Is there a complete gap above band 5 of a body-centred tetragonal lattice with space group I4̄2m?

An atom in the infinite continuum has H = −∇² + V with

V = 2.5 (cos x cos z + cos y cos z) + 5 sin x sin y sin 2z.

The coordinates are the phases bᵢ·r of the conventional cell's reciprocal basis, so ∇² = ∂x² + ∂y² + 0.75∂z², with energies in units of ħ²b₁²/2m. Reciprocal vectors G = (h, j, l) have integer entries with h + j + l even, and |G|² = h² + j² + 0.75l². Bound Δ = min E₆(k) − max E₅(k), over the whole Brillouin zone of the primitive cell.

Bounds are rounded outwards (lower ones down, upper ones up), and squared distances are rounded up. Percentages and bounds on Δ come from the printed numbers, unless marked “before rounding” or “by slope”.

Term by term V ≥ −(2.5×2 + 5×1) = −10, and subdividing the cell proves V ≥ v = −5.68. Treated as separate oscillators (uncertified), the wells give Δ ≈ 0.80.

well at (in units of π) | per primitive cell | V | curvatures κ | quanta √(2κ) | lowest level
(0.38, 0.38, 0.77) | 4 | −5.67 | 3.61, 5.67, 14.4 | 2.69, 3.37, 5.37 | 0.05
(0, 0, 1) | 1 | −5.00 | 2.50, 2.50, 3.75 | 2.24, 2.24, 2.74 | −1.39

Symmetry and time reversal leave 1/16 of the zone, a polyhedron with corners Γ = (0, 0, 0), (1/2, 1/2, 0), (1/2, 1/2, 1/2), (0, 0, 1), (7/8, 0, 0), (1/8, 0, 1), (7/8, 1/8, 0) and (1/8, 1/8, 1), where |k|² ≤ 25/32. Plane waves up to a cutoff give upper bounds. On the rest H(k) ≥ d(G) = (|G| − |k|max)² − 5.68. If every d exceeds 1.1, subtracting Σ V|G⟩⟨G|V/(d − 1.1) over them (Schur) gives a lower matrix, whose levels below 1.1 are lower bounds at every k. Where a coarse search puts the edges, the two matrices give:

G² up to | waves | least d | E₅ at (1/2, 1/2, 1/2) | E₆ at (0, 0, 1)
5 | 27 | (√5.75 − 0.884)² − 5.68 ≈ −3.4 | ≤ 1.149, no lower bound | ≤ 0.928, no lower bound
8 | 63 | (√9.75 − 0.884)² − 5.68 ≈ −0.7 | ≤ 0.624, no lower bound | ≤ 0.661, no lower bound
14 | 145 | (√15.75 − 0.884)² − 5.68 ≈ 3.8 | [0.300, 0.395] | [0.500, 0.528]
23.75 | 305 | (√25.75 − 0.884)² − 5.68 ≈ 11.9 | [0.3633, 0.3666] | [0.5177, 0.5195]
32 | 471 | (√34 − 0.884)² − 5.68 ≈ 18.8 | [0.36457, 0.36485] | [0.518395, 0.518457]

With 471 waves, the symmetry points and corners show that Δ ≤ 0.519 − 0.364 = 0.155:

k | levels for V = 0 | lower bands, roughly | E₅ | E₆
Γ | 0, 7/4 (×8) | −2.04, −0.77, −0.77, −0.47 | [0.055, 0.056] | [0.961, 0.962]
(1/2, 0, 1/2) | 7/16 (×2), 23/16 (×4) | −2.00, −0.89, −0.80, −0.57 | [0.210, 0.211] | [0.902, 0.903]
(1/2, 1/2, 0) | 1/2 (×2), 5/4 (×4) | −1.99, −0.92, −0.81, −0.60 | [0.345, 0.346] | [0.770, 0.771]
(1/2, 1/2, 1/2) | 11/16 (×4), 35/16 (×4) | −1.99, −0.87, −0.87, −0.60 | [0.364, 0.365] | [0.958, 0.959]
(0, 0, 1) | 3/4 (×2), 1 (×4) | −1.97, −0.84, −0.84, −0.72 | [0.302, 0.303] | [0.518, 0.519]
(7/8, 0, 0) | 0.77 (×3), 1.02 (×2), 1.27 | −1.98, −0.85, −0.84, −0.71 | [0.306, 0.307] | [0.549, 0.550]
(7/8, 1/8, 0) | 25/32 (×4), 41/32 (×2) | −1.98, −0.85, −0.84, −0.70 | [0.312, 0.314] | [0.576, 0.577]

In between, use that H(k) − |k|² is affine in k. Cut the domain into five cells and freeze the five lowest states of each centre. Their top Ritz value is at least E₅ and convex in k, so the corners prove E₅ ≤ 0.948:

corners | top Ritz value there
Γ, (0, 0, 1), (1/8, 0, 1), (1/8, 1/8, 1) | 0.543, 0.388, 0.390, 0.407
Γ, (1/2, 1/2, 0), (1/2, 1/2, 1/2), (7/8, 1/8, 0) | 0.516, 0.491, 0.622, 0.748
Γ, (1/2, 1/2, 1/2), (1/8, 0, 1), (1/8, 1/8, 1) | 0.451, 0.779, 0.538, 0.494
Γ, (1/2, 1/2, 1/2), (7/8, 0, 0), (1/8, 0, 1) | 0.400, 0.690, 0.948, 0.873
Γ, (1/2, 1/2, 1/2), (7/8, 0, 0), (7/8, 1/8, 0) | 0.600, 0.767, 0.579, 0.544

For E₆, cut the domain afresh, and in each cell add to the lower matrix a large multiple of the projector on the centre's five lowest states. That has rank five, so the least eigenvalue μ is still at most E₆. For any point c, μ − |k − c|² is concave in k, so its least value at the corners bounds the whole cell. With rounded entries this gives E₆ ≥ 0.081:

corners | μ there | c | squared distance to c | least difference
Γ, (0, 0, 1), (1/8, 0, 1), (1/8, 1/8, 1) | 0.643, 0.512, 0.541, 0.560 | (0, 0, 0.59) | 0.262, 0.127, 0.142, 0.158 | 0.381
Γ, (1/2, 1/2, 0), (1/2, 1/2, 1/2), (7/8, 1/8, 0) | 0.527, 0.723, 0.818, 0.428 | (0.49, 0.07, 0) | 0.245, 0.185, 0.373, 0.152 | 0.276
Γ, (1/2, 1/2, 1/2), (1/8, 0, 1), (1/8, 1/8, 1) | 0.613, 0.672, 0.522, 0.572 | (0.14, 0.08, 0.55) | 0.253, 0.308, 0.159, 0.155 | 0.360
Γ, (1/2, 1/2, 1/2), (7/8, 0, 0), (1/8, 0, 1) | 0.578, 0.786, 0.340, 0.489 | (0.54, 0, 0.44) | 0.437, 0.255, 0.258, 0.408 | 0.081
Γ, (1/2, 1/2, 1/2), (7/8, 0, 0), (7/8, 1/8, 0) | 0.507, 0.689, 0.434, 0.461 | (0.48, 0.02, 0.02) | 0.232, 0.404, 0.157, 0.168 | 0.275

Conversely, E₅ ≥ 0.36457 at (1/2, 1/2, 1/2) and E₆ ≤ 0.518457 at (0, 0, 1), so Δ ≤ 0.153887. The slack is the distance to that, as a share of its size. Now bisect the worst cell repeatedly, each half keeping its parent's bound if that is better. Here the corner values and distances aren't rounded. For comparison, the last column uses only that √(E + 5.68) has slope at most 1 in k, with at least as many cells.

cells | max E₅ ≤ | min E₆ ≥ | Δ ≥ | slack | time | Δ ≥, by slope
5 + 5 | 0.948 | 0.082 | −0.866 | 663% | 2.6 s | −6.162
8 + 8 | 0.779 | 0.279 | −0.500 | 425% | 5.2 s | −5.324
40 + 40 | 0.569 | 0.513 | −0.056 | 136% | 32 s | −2.884
200 + 200 | 0.389 | 0.518 | 0.129 | 16% | 170 s | −1.456
800 + 200 | 0.36486 | 0.51839 | 0.15353 | 0.23% | 240 s | −0.667

So 0.15353 ≤ Δ ≤ 0.153887, and the gap is complete. Before rounding, the cutoff's uncertainty in the two levels behind the upper bound makes up nearly all of this interval. Discarding the cells whose bounds rule them out puts the minimum within 0.017 of (0, 0, 1), up to symmetry. The oscillator estimate is about 5.2 times the gap.

The same proof at other depths gives:

V scaled by | max E₅ | min E₆ | Δ
0.25 | [2.011, 2.015] | [1.198, 1.199] | [−0.817, −0.812]
0.5 | [1.603, 1.608] | [1.188, 1.192] | [−0.420, −0.411]
0.75 | [1.041, 1.046] | [0.823, 0.829] | [−0.223, −0.212]
1 | [0.36457, 0.36486] | [0.51839, 0.518457] | [0.15353, 0.153887]

The gap opens between 0.75 and 1 times this depth.